Free energy of a sixteen-vertex model on the square lattice

Each edge of the infinite square lattice is empty (0) or carries a bond (1). A vertex has Boltzmann weight 1 with two bonds in line; 2 with two bonds at a right angle or three bonds; and is otherwise forbidden. Bound κ = lim Z^(1/N), where Z sums these weights on a rectangle of N vertices, with the outgoing edges free. The free energy per vertex is −kT ln κ.

Bounds are rounded outwards (lower ones down, upper ones up), and the gaps between them come from the printed numbers.

Let λₙ and μₙ be the growth factors of Z per row on an open strip and on a cylinder, with rows of n vertices. Building Z column by column instead uses a matrix S that is symmetric, because the weights are mirror symmetric. Rayleigh's principle for S, with half of a strip as trial vector, gives κ^(n−m) ≥ λₙ/λₘ for even m < n, and tr Sⁿ gives κⁿ ≤ μₙ for even n (Calkin–Wilf).

Each growth factor is the top eigenvalue of a transfer matrix T, in which a row stands for the n edges that lead to the next. Rows equivalent under spatial symmetry form one class. Entry (i, j) sums the weights of all rows of class j that can follow one of class i. Rows that are forbidden, or that nothing can follow, are left out.

With no vertices a row is one free edge, so λ₀ = 2.
Strip of 1, on 0, 1: T = [1 6; 6 5], so λ₁ = 3 + 2√10 ≈ 9.3246.
Strip of 2, on 00, 01, 11: T = [1 8 20; 4 22 14; 20 28 13] has the characteristic factor x³ − 36x² − 503x + 4842, so λ₂ ≈ 44.813.
Cylinder of 2, joined both ways round, on 00, 01, 11: T = [1 4 12; 2 12 8; 12 16 9] has the characteristic factor x³ − 22x² − 151x + 1052, so μ₂ ≈ 26.228.
Strip of 3, on 000, 001, 010, 011, 101, 111: T = [1 8 2 24 16 64; 4 18 12 74 8 48; 2 24 0 8 64 36; 12 74 4 42 48 38; 16 16 64 96 4 32; 64 96 36 76 32 33] maps (18, 23, 19, 28, 28, 39) to (3856, 4882, 4008, 5996, 5920, 8355), so 4008/19 ≤ λ₃ ≤ 8355/39. Numerically, λ₃ ≈ 213.24.
Cylinder of 3, on 000, 001, 011, 111: T = [1 6 24 32; 2 16 40 20; 8 40 44 16; 32 60 48 13] maps (17, 19, 24, 32) to (1731, 1938, 2464, 3252), so 3252/32 ≤ μ₃ ≤ 2464/24. Numerically, μ₃ ≈ 102.18.
Strip of 4, on 0000, 0001, 0010, 0011, 0101, 0110, 0111, 1001, 1011, 1111: T = [1 8 4 24 16 8 80 16 96 208; 4 18 20 58 52 40 236 8 64 152; 2 20 8 44 40 4 44 48 224 128; 12 58 44 214 44 28 154 40 176 128; 8 52 40 44 208 16 136 24 160 80; 8 80 8 56 32 4 40 208 256 116; 40 236 44 154 136 20 130 152 208 94; 16 16 96 80 48 208 304 4 40 116; 48 64 224 176 160 128 208 20 128 88; 208 304 256 256 160 116 188 116 176 85] maps (20, 25, 22, 32, 26, 29, 39, 32, 39, 55) to (20540, 25654, 22308, 32652, 26332, 29656, 39928, 32596, 39576, 55691), so 55691/55 ≤ λ₄ ≤ 20540/20. Numerically, λ₄ ≈ 1018.2.
Cylinder of 4, on 0000, 0001, 0011, 0101, 0111, 1111: T = [1 8 32 8 96 112; 2 20 56 24 148 72; 8 56 156 16 168 68; 4 48 32 112 144 32; 24 148 168 72 172 48; 112 288 272 64 192 49] maps (18, 20, 27, 19, 32, 47) to (9530, 10524, 14352, 10136, 17056, 24783), so 10524/20 ≤ μ₄ ≤ 10136/19. Numerically, μ₄ ≈ 530.61.

Each eigenvalue lies between a Rayleigh quotient and the largest ratio (Tv)ᵢ/vᵢ of a positive vector (Collatz–Wielandt), and what follows uses those enclosures unrounded, or the exact values. The table skips some odd n, takes the best m, and gives the least gap so far in ln κ over the estimated entropy, Δ ≈ 0.939 per vertex.
n | m | κ ≥ | κ ≤ | gap/Δ | time
1 | 0 | 4.6622 | – | – | <0.01 s
2 | 0 | 4.7335 | 5.1214 | 8.4% | <0.01 s
3 | 2 | 4.7583 | – | 7.8% | <0.01 s
4 | 2 | 4.7667 | 4.7995 | 0.73% | <0.01 s
5 | 4 | 4.7694 | – | 0.67% | <0.01 s
6 | 4 | 4.7704 | 4.7742 | 0.085% | <0.01 s
8 | 6 | 4.77086 | 4.77138 | 0.012% | <0.01 s
10 | 8 | 4.770918 | 4.770994 | 0.0017% | 0.01 s
12 | 10 | 4.770924 | 4.770937 | 0.00029% | 0.04 s
14 | 12 | 4.7709251 | 4.7709273 | 4.9×10⁻⁵% | 0.1 s
16 | 14 | 4.77092519 | 4.77092559 | 8.9×10⁻⁶% | 0.5 s

Parity matters here: λ₂/λ₁ = 4.806 exceeds κ and μ₃^(1/3) = 4.675 is below κ.

Altogether 1.562540246 ≤ ln κ ≤ 1.562540331. With all weights raised to the powers 1 ∓ 0.001, μ₁₆ gives κ ≤ 4.76795096 and κ ≤ 4.77390230. As ln κ is convex in that power, chords to κ ≥ 4.77092519 bound its slope, the mean log weight per vertex: 0.62360 ≤ ⟨ln w⟩ ≤ 0.62382. So the entropy has 0.93872 ≤ ln κ − ⟨ln w⟩ ≤ 0.93895.